Free energy of the hard-core lattice gas on a two-dimensional net with coordination 4 and 5

The infinite net has sites A, B and C in each cell (x,y). The bonds are A–A(0,1), A–B, A–B(1,0), A–C(0,−1), B–C, B–C(1,0), C–C(0,1) and their translates, where a bare letter means cell 0. Each site holds n = 0 or 1 particles. The Boltzmann weight has a factor (1 − nᵢnⱼ) for each bond and (2/3)^nᵢ for each site. Z sums these weights on a box of N sites with free boundaries. Bound p = lim (ln Z)/N, which is −βf per site.

Bounds are rounded outwards (lower ones down, upper ones up). Gaps and percentages come from the printed numbers.

Label sublattices by y mod 2, and give the states 0, 1 independent probabilities (1, 0) on A₀, B₁ and C₀; (3/5, 2/5) on A₁, B₀ and C₁, which breaks no exclusion. By Gibbs–Bogoliubov, p is at least any state's entropy plus its mean log weight, here 0.3365 + (1/5) ln(2/3), so p ≥ 0.2554.

Order the sites by y, then x, then letter, and write the weight as a product of one factor W per site, which depends on that site and on a few earlier ones, its shield. Summing over the last site turns its W into a number R(shield), and so on backwards, so each site multiplies Z by between min R and max R. Moving a positive factor from some sites in one W to their translates in another leaves p unchanged, and can make R more even. Each site is numbered 0, and its shield 1, 2, … is the first k of its list, but always includes those before the semicolon, with which it interacts.
A: C(0,−1), A(0,−1); A(−1,0), C(1,−1), B(−1,0), C(2,−1), A(1,−1), C(−1,0), A(2,−1), C(3,−1), C(−2,0)
B: A, A(−1,0); C(1,−1), B(−1,0), C(0,−1), A(1,−1), C(2,−1), C(−1,0), C(−2,0), A(−2,0), A(2,−1)
C: B, B(−1,0), C(0,−1); A, C(−1,0), A(−1,0), C(−2,0), A(−2,0), C(1,−1), C(2,−1), A(1,−1)
States that break an exclusion within the shield cannot occur, and are left out.

With nothing moved, only the sites that interact with site 0 matter.
A: W = (1 − n₀n₁)(1 − n₀n₂) · (2/3)^n₀, so R(00) = 1 + 2/3 = 5/3, R(01) = R(10) = R(11) = 1.
B: W = (1 − n₀n₁)(1 − n₀n₂) · (2/3)^n₀, so R(00) = 1 + 2/3 = 5/3, R(01) = R(10) = R(11) = 1.
C: W = (1 − n₀n₁)(1 − n₀n₂)(1 − n₀n₃) · (2/3)^n₀, so R(000) = 1 + 2/3 = 5/3, and otherwise R = 1.
Hence 1 × 1 × 1 ≤ e^(3p) ≤ 5/3 × 5/3 × 5/3, and 0.000 ≤ p ≤ 0.511.

At k = 2, move factors from 2 of A to 0 of A; 1 of A to 0 of C; 1 of B to 0 of A; 2 of B to 0 of A; 1 of C to 0 of B; 2 of C to 0 of B and 3 of C to 0 of C.
A: W = (1 − n₀n₁)(1 − n₀n₂) · (2/3)^n₀ · (6/7)^(n₀ − n₁ − n₂) · (4/5)^(2n₀), so R(00) = 1 + 64/175 = 239/175, R(01) = R(10) = 7/6, R(11) = 49/36.
B: W = (1 − n₀n₁)(1 − n₀n₂) · (2/3)^n₀ · (5/4)^(n₁ + n₂) · (7/8)^(2n₀), so R(00) = 1 + 49/96 = 145/96, R(01) = R(10) = 5/4, R(11) = 25/16.
C: W = (1 − n₀n₁)(1 − n₀n₂)(1 − n₀n₃) · (2/3)^n₀ · (6/7)^n₀ · (8/7)^(−n₀ + n₁ + n₂ + n₃), so R(000) = 1 + 1/2 = 3/2, R(001) = R(010) = R(100) = 8/7, R(011) = R(101) = R(110) = 64/49, R(111) = 512/343.
Hence 7/6 × 5/4 × 8/7 ≤ e^(3p) ≤ 239/175 × 25/16 × 3/2, and 0.170 ≤ p ≤ 0.388.

At k = 3, move factors from 2 of A to 0 of A; 1 of A to 0 of C; 1 of B to 0 of A; 2 of B to 0 of A; 3 of C to 0 of C and 1,2 of B to 0,3 of A.
A: W = (1 − n₀n₁)(1 − n₀n₂) · (2/3)^n₀ · (6/7)^(n₀ − n₁ − n₂) · (3/5)^(2n₀ − n₀n₃), so R(000) = 1 + 36/175 = 211/175, R(001) = 1 + 12/35 = 47/35, R(110) = R(111) = 49/36, and otherwise R = 7/6.
B: W = (1 − n₀n₁)(1 − n₀n₂) · (2/3)^n₀ · (5/3)^(n₁ − n₁n₂ + n₂), and R = 1 + 2/3 = 5/3 always.
C: W = (1 − n₀n₁)(1 − n₀n₂)(1 − n₀n₃) · (2/3)^n₀ · (6/7)^n₀ · (5/7)^(n₀ − n₃), so R(000) = 1 + 20/49 = 69/49, R(010) = R(100) = R(110) = 1, and otherwise R = 7/5.
Hence 7/6 × 5/3 × 1 ≤ e^(3p) ≤ 49/36 × 5/3 × 69/49, and 0.221 ≤ p ≤ 0.388.

Next, arbitrary moved factors are optimized for each side separately, the lower one by a local search. The upper bound is then the Markov entropy decomposition, which replaces the entropy per site by that of a site given its shield. Gaps are relative to Δ ≈ 0.310, the midpoint of the best bounds.
k | shield states | p ≥ | p ≤ | gap/Δ | time
2 | 16 | 0.290 | 0.377 | 28% | 0.1 s
3 | 24 | 0.290 | 0.340 | 16% | 0.1 s
4 | 38 | 0.291 | 0.328 | 12% | 0.1 s
5 | 57 | 0.303 | 0.316 | 4.2% | 0.1 s
7 | 210 | 0.3084 | 0.3121 | 1.2% | 0.2 s
9 | 708 | 0.3093 | 0.3108 | 0.48% | 0.8 s
11 | 2,736 | 0.30991 | 0.31058 | 0.22% | 11 s

Adding B(−1,0) for A, C(0,−1) for B and C(−1,0) for C at k = 5 divides the gap by 2.8, while adding C(1,−1) for A, B(−1,0) for B and A for C at k = 4 removes 26% of it. The Bethe approximation, 0.3067, lies 1.0% of Δ below the best lower bound. At k = 7, the upper bound is 0.511 with nothing moved, 0.3767 with one-site factors, 0.3168 with pairs and 0.3121 with triples, as with all factors.

The local distribution that attains the k = 11 upper bound has, uncertified, ⟨nᵢ⟩ = 0.187, against 0.200 in the product state. With the weight (2/3)^(nᵢ) changed to w^(nᵢ), w = 20/33 gives p ≤ 0.29317 and w = 11/15 gives p ≤ 0.32873. As p is convex in ln w, with slope ⟨nᵢ⟩, chords to p ≥ 0.30991 prove 0.175 ≤ ⟨nᵢ⟩ ≤ 0.198, averaged over sites. For the entropy s = p − ⟨nᵢ⟩ ln(2/3) that means 0.3808 ≤ s ≤ 0.3909, out of ln 2 = 0.693.